Anisotropic chiral Rabi model with a Stark term: third level of a sector

A doublet (σz = ±1, σ₊ = σ₋† = |↑⟩⟨↓|) couples to untruncated oscillators a and b. In units of a's quantum,
H = a†a + b†b + 0.25σz + 0.1σz a†a + 1.5(aσ₊ + a†σ₋) + 0.6(b†σ₊ + bσ₋).
Enclose the third-lowest eigenvalue E among the states that H connects to |0,0,↓⟩ (no quanta in a, none in b).

Bounds are rounded outwards (lower ones down, upper ones up). Gaps come from the printed numbers.

aσ₊ annihilates |0,0,↓⟩, and b†σ₊ and a†σ₋ alternately generate |0,0,↓⟩, |0,1,↑⟩, |1,1,↓⟩, |1,2,↑⟩, |2,2,↓⟩, …. In this chain d(n) = ⟨n|H|n⟩ and β(n) = ⟨n−1|H|n⟩², counting sites from 0.
|j,j,↓⟩: d(2j) = j + j − 0.25 − 0.1j = 1.9j − 0.25, β(2j) = 2.25j.
|j,j+1,↑⟩: d(2j+1) = j + (j+1) + 0.25 + 0.1j = 2.1j + 1.25, β(2j+1) = 0.36(j+1).
Thus d = −0.25, 1.25, 1.65, 3.35, 3.55, 5.45, 5.45, 7.55, … and β = 0, 0.36, 2.25, 0.72, 4.5, 1.08, 6.75, 1.44, ….

For any weight q > 0, a link can lower the energy by at most qψ(n)² + (β/q)ψ(n−1)², by a completed square. So H ≥ diag R, with R(n) = d(n) − q(n) − β(n+1)/q(n+1) and q(0) = 0. For the tail, q(2j) = 1.25j and q(2j+1) = 0.8(j+1) give
R(2j) = 1.9j − 0.25 − 1.25j − 0.45 = 0.65j − 0.7,
R(2j+1) = 2.1j + 1.25 − 0.8(j+1) − 1.8 = 1.3j − 1.35.
Beyond site 8, R(n) ≥ R(10) = 2.55 ≥ x = 1.17, so there the pivots of H − x, eliminated inwards by p(n) = d(n) − x − β(n+1)/p(n+1), are at least q(n). From q(9) = 4, rounding down:
p(8): 6.18 − 1.8/4 → 5.73
p(7): 6.38 − 9/5.73 → 4.809
p(6): 4.28 − 1.44/4.809 → 3.98
p(5): 4.28 − 6.75/3.98 → 2.584
p(4): 2.38 − 1.08/2.584 → 1.962
p(3): 2.18 − 4.5/1.962 → −0.114
p(2): 0.48 + 0.72/0.114 → 6.795
p(1): 0.08 − 2.25/6.795 → −0.252
p(0): −1.42 + 0.36/0.252 → 0.008
With two negative pivots, Sylvester's law of inertia allows at most two levels below x, so E ≥ 1.17.

Cutting the chain after site 8 can only raise each level (Ritz). At x = 1.172, rounding up:
p(8): 6.178 → 6.178
p(7): 6.378 − 9/6.178 → 4.922
p(6): 4.278 − 1.44/4.922 → 3.986
p(5): 4.278 − 6.75/3.986 → 2.585
p(4): 2.378 − 1.08/2.585 → 1.961
p(3): 2.178 − 4.5/1.961 → −0.116
p(2): 0.478 + 0.72/0.116 → 6.685
p(1): 0.078 − 2.25/6.685 → −0.258
p(0): −1.422 + 0.36/0.258 → −0.026
Three are negative, so E < 1.172.

Likewise, with more digits and enough sites to converge, for levels 1 to 4:
level | uncoupled | lower | upper
1 | −0.25 | −0.6766 | −0.6765
2 | 1.25 | 0.1393 | 0.1394
3 | 1.65 | 1.1705 | 1.1706
4 | 3.35 | 2.5907 | 2.5908
Levels 1 and 2 stay at least 0.815 apart.

Levels 2 to 4 have the mean spacing D ≈ 1.23. Each row is a separate certificate, whose pivots keep more digits than the worked ones.
last site kept | lower (pivots) | upper (chain cut there) | gap/D | time
2 | −0.05 (tail) | 3.02 | 2.5 | 3 ms
3 | 0.60 (tail) | 2.59 | 1.6 | 2 ms
5 | 1.163 | 1.242 | 0.064 | 2 ms
7 | 1.1700 | 1.1725 | 0.0020 | 2 ms
10 | 1.1705790 | 1.1705804 | 1.1e-6 | 3 ms
12 | 1.1705796680 | 1.1705796728 | 3.9e-9 | 3 ms
(tail): set by the least R further out.

The uncertified eigenvector's largest weights are 40% on |2,2,↓⟩, 34% on |1,2,↑⟩ and 13% on |0,1,↑⟩, with ⟨a†a⟩ ≈ 1.38, ⟨b†b⟩ ≈ 1.92 and ⟨σz⟩ ≈ 0.079.